Ground-state energy in 11 dimensions of matter with the Yukawa repulsion exp(−10r)/r

Identical classical particles lie in 11 dimensions at mean density 1, with the pair energy v(r) = exp(−10r)/r. Bound e₀, the infimum of the energy per particle e over all periodic configurations, with any cell and any number of particles in it.

Bounds are rounded outwards (lower ones down, upper ones up). Gaps come from the printed bounds, and shares of the slack are rounded so that they add up.

The potential is a mixture of Gaussians, v = ∫ exp(−τr²) dμ with dμ = exp(−25/τ) dτ/√(πτ). Each is positive and has a positive transform, so it contributes at least the larger of 0 and [(π/τ)^(11/2) − 1]/2. So split v at τ = π into the narrow part s and the wide part w, with ŵ(k) = ∫₀^π (π/τ)^(11/2) exp(−π²k²/τ) dμ. Poisson summation gives
e = b + ½ Σ n s(r) + ½ Σ m ŵ(k),
where n is the mean number of partners at distance r, m ≥ 0 is the Bragg intensity at |k| > 0 (1 for each reciprocal vector of a lattice), and transforms use exp(−2πik·x). Both sums are nonnegative, as in Onsager's argument, so e₀ ≥ b = [ŵ(0) − w(0)]/2 ≈ (0.0000767696 − 0.0000375385)/2, which rounds down to 0.000019615.

The lowest six of 10 crystals, with both sums taken over all shells and their tails bounded:
crystal | first two r (n) | ½ Σ n s | first two k (m) | ½ Σ m ŵ | e, at most
A₁₁⁺⁴ | 1.433 (132), 1.52 (440) | 0.00004478 | 1.396 (132), 1.612 (990) | 0.00000910 | 0.00007350
A₁₁⁺³ | 1.396 (132), 1.612 (990) | 0.000046916 | 1.433 (132), 1.52 (440) | 0.000009035 | 0.00007557
D₁₁⁺ | 1.414 (220), 1.658 (1024) | 0.00005023 | 1.414 (220), 1.658 (1024) | 0.00000950 | 0.00007935
A₁₁⁺⁶ | 1.357 (132), 1.487 (132) | 0.000063395 | 1.345 (132), 1.648 (924) | 0.000010804 | 0.00009382
A₁₁⁺² | 1.345 (132), 1.648 (924) | 0.00006549 | 1.357 (132), 1.487 (132) | 0.00001075 | 0.00009586
D₁₁ | 1.328 (220), 1.878 (5302) | 0.000114504 | 1.065 (22), 1.506 (220) | 0.000018304 | 0.00015243

The sums can't both be small. For any radial Schwartz function g, Σ n g(r) − Σ m ĝ(k) = ĝ(0) − g(0), so g ≤ s and ĝ ≥ −ŵ give Cohn and Kumar's bound e₀ ≥ b + [ĝ(0) − g(0)]/2. One shell, the same in r and k, satisfies this identity for every cubic in x = πr² times e⁻ˣ if 8x² − 90x + 195 = 0 and n = m = eˣ/((4/11)x − 1). The larger root is x = 8.320, so r = 1.6274 and n = 2028. A cubic can thus gain at most (2028/2)(2.695×10⁻⁸ + 6.788×10⁻⁹), which rounds up to 3.43×10⁻⁵. With x = πr² and y = πk², the transform takes x, x², x³ times e⁻ˣ to 5.5 − y, 35.75 − 13y + y², 268.125 − 146.25y + 22.5y² − y³ times e⁻ʸ. So
g = (2.79×10⁻⁵ + (3.31×10⁻⁶)x + (6.55×10⁻⁶)x² − (6.95×10⁻⁷)x³) e⁻ˣ has
ĝ = (9.3920625×10⁻⁵ + (1.318375×10⁻⁵)y − (9.0875×10⁻⁶)y² + (6.95×10⁻⁷)y³) e⁻ʸ.
Interval arithmetic proves both inequalities for this pair, which gains 3.30103125×10⁻⁵: e₀ ≥ 0.000052.

Optimized polynomials, verified in the same way. Gaps are relative to the upper bound. The shells (uncertified) are the first with a weight over 0.001 in the relaxed optimum, the cheapest n, m ≥ 0 that obey Poisson's formula to that degree. No configuration need have them.
degree | r (n) | k (m) | lower bound | gap | seconds
3 | 1.627 (2028) | 1.627 (2028) | 0.0000538 | 27% | 0.07
7 | 1.567 (1186), 2.191 (3.42×10⁴) | 1.567 (1186), 2.191 (3.42×10⁴) | 0.0000617 | 16% | 0.1
11 | 1.552 (1038), 2.12 (2.03×10⁴) | 1.552 (1038), 2.119 (2.03×10⁴) | 0.00006364 | 13% | 0.1
19 | 1.548 (991), 2.093 (1.65×10⁴) | 1.548 (991), 2.093 (1.65×10⁴) | 0.00006428 | 13% | 0.2
31 | 1.547 (986), 2.089 (1.60×10⁴) | 1.547 (986), 2.089 (1.60×10⁴) | 0.00006434 | 12% | 0.2
So 0.00006434 ≤ e₀ ≤ 0.00007350.

On the A₁₁⁺⁴ crystal, the slack n (s − g)/2 or m (ŵ + ĝ)/2 of the last g is shared as 29.5% at r = 1.433, 2.4% at r = 1.52, 18.6% at r = 1.755, 34.3% at k = 1.396, 7.3% at k = 1.612, 3.5% at k = 1.974 and 4.4% farther out.